Ising model on the bcc lattice: how to share the energy among clusters

The infinite bcc lattice consists of the integer points (x, y, z) with all three coordinates even or all odd, with metric R² = x² + y² + z². Each site has a spin σ = ±1, and H = Σ J σᵢσⱼ, counting each pair once, with couplings labelled by symmetry class.

class | R² | example | pairs per site
1 | 3 | (0,0,0) to (1,1,1) | 4
2 | 4 | (0,0,0) to (2,0,0) | 3
3 | 8 | (0,0,0) to (2,2,0) | 6

Bound the ground-state energy per site, E₀, for (J₁, J₂, J₃) = (3, −1, 2), (5, 4, 2) and (4, 1, 1).

With spatial averages C = ⟨σᵢσⱼ⟩, the energy per site is E = 4J₁C₁ + 3J₂C₂ + 6J₃C₃. If a cluster's energy ε averages to E over its symmetry images, then E₀ ≥ min ε. Equal shares divide each coefficient by the number of such terms in the cluster. Optimized shares, from a linear program, move weight between terms that are congruent under the lattice's symmetries. Consistent marginals also allow differences of congruent products that are not in H, which average to zero too. Every bound is checked exactly on all states. The clusters need not be nested, and a site's letter also stands for its value.

sites | cluster | terms in C₁, C₂, C₃ | states up to symmetry
9 | a (0,0,0), b (2,0,0), c (0,2,0), d (2,2,0), e (1,1,1), f (0,0,2), g (2,0,2), k (0,2,2), l (2,2,2) | 8, 12, 12 | 44
10 | a (0,0,0), b (2,0,0), c (0,2,0), d (2,2,0), e (−1,1,1), f (3,1,1), g (0,0,2), k (2,0,2), l (0,2,2), m (2,2,2) | 8, 12, 12 | 123
12 | a (0,0,0), b (2,0,0), c (0,2,0), d (2,2,0), e (1,−1,1), f (−1,1,1), g (3,1,1), k (1,3,1), l (0,0,2), m (2,0,2), o (0,2,2), p (2,2,2) | 16, 12, 16 | 354
14 | a (1,1,−1), b (0,0,0), c (2,0,0), d (0,2,0), e (2,2,0), f (1,−1,1), g (−1,1,1), k (3,1,1), l (1,3,1), m (0,0,2), o (2,0,2), p (0,2,2), r (2,2,2), s (1,1,3) | 24, 12, 24 | 554

For (3, −1, 2), take σ = −1 only where 3x − z ≡ 0, 2 mod 8 (4-site cell). Its moments (C₁, C₂, C₃) are (−1/2, 1/3, 0), so E₀ ≤ −7. The table gives a lowest state of each cluster under equal shares, and its lower bounds. Gaps, in brackets, are relative to the ordering energy (a uniformly random configuration’s energy minus this one’s), 7. Consistent marginals gain nothing over optimized shares on these clusters. An entry “same” repeats the bound to its left.

sites | lowest state | equal | optimized
9 | ++++−++−− | −7 | same
10 | +−+−−++−+− | −17 (143%) | −9 (29%)
12 | ++−−−+++++−− | −10 (43%) | −9 (29%)
14 | +++−−−−−+++−−+ | −9 (29%) | same

So E₀ = −7. On 10 sites equal shares pick +−+−−++−+−, which, averaged over the cluster's symmetries, gives ⟨al⟩ = 1 but ⟨ad⟩ = −1, although these are congruent.

For (5, 4, 2), take σ = −1 only where x − z ≡ 0 mod 4 (2-site cell). Its moments are (0, −1/3, −1/3), so E₀ ≤ −8. Gaps, in brackets, are relative to the ordering energy, 8.

sites | lowest state | equal | optimized | marginals
9 | +++−−−+++ | −10 (25%) | same | same
10 | +−+−−++−+− | −20 (150%) | −32/3 (33%) | same
12 | ++−−−+−+−+−+ | −13 (63%) | −32/3 (33%) | −10 (25%)
14 | ++−−−−−+++++−− | −10 (25%) | same | same

So −10 ≤ E₀ ≤ −8. On 12 sites optimized shares still allow +++++−−+−−−− (1/6), ++−−−+−+−+−+ (2/3) and +−−++−−++−−+ (1/6), which give ⟨abeo⟩ = −1/3 but ⟨adel⟩ = 1/3.

For (4, 1, 1), take σ = −1 only where x ≡ 0 mod 2 (2-site cell, B2 order). Its moments are (−1, 1, 1), so E₀ ≤ −7. Gaps, in brackets, are relative to the ordering energy, 7. Consistent marginals gain nothing over optimized shares on these clusters.

sites | lowest state | equal | optimized
9 | +++−−−+++ | −8 (14%) | same
10 | +−+−−++−+− | −17 (143%) | −8 (14%)
12 | ++−−−+−+−+−+ | −19/2 (36%) | −8 (14%)
14 | ++−−−−−+++++−− | −8 (14%) | same

So −8 ≤ E₀ ≤ −7.

The linear programs for the two largest clusters took 0.1 s on 12 sites and 0.2 s on 14 sites.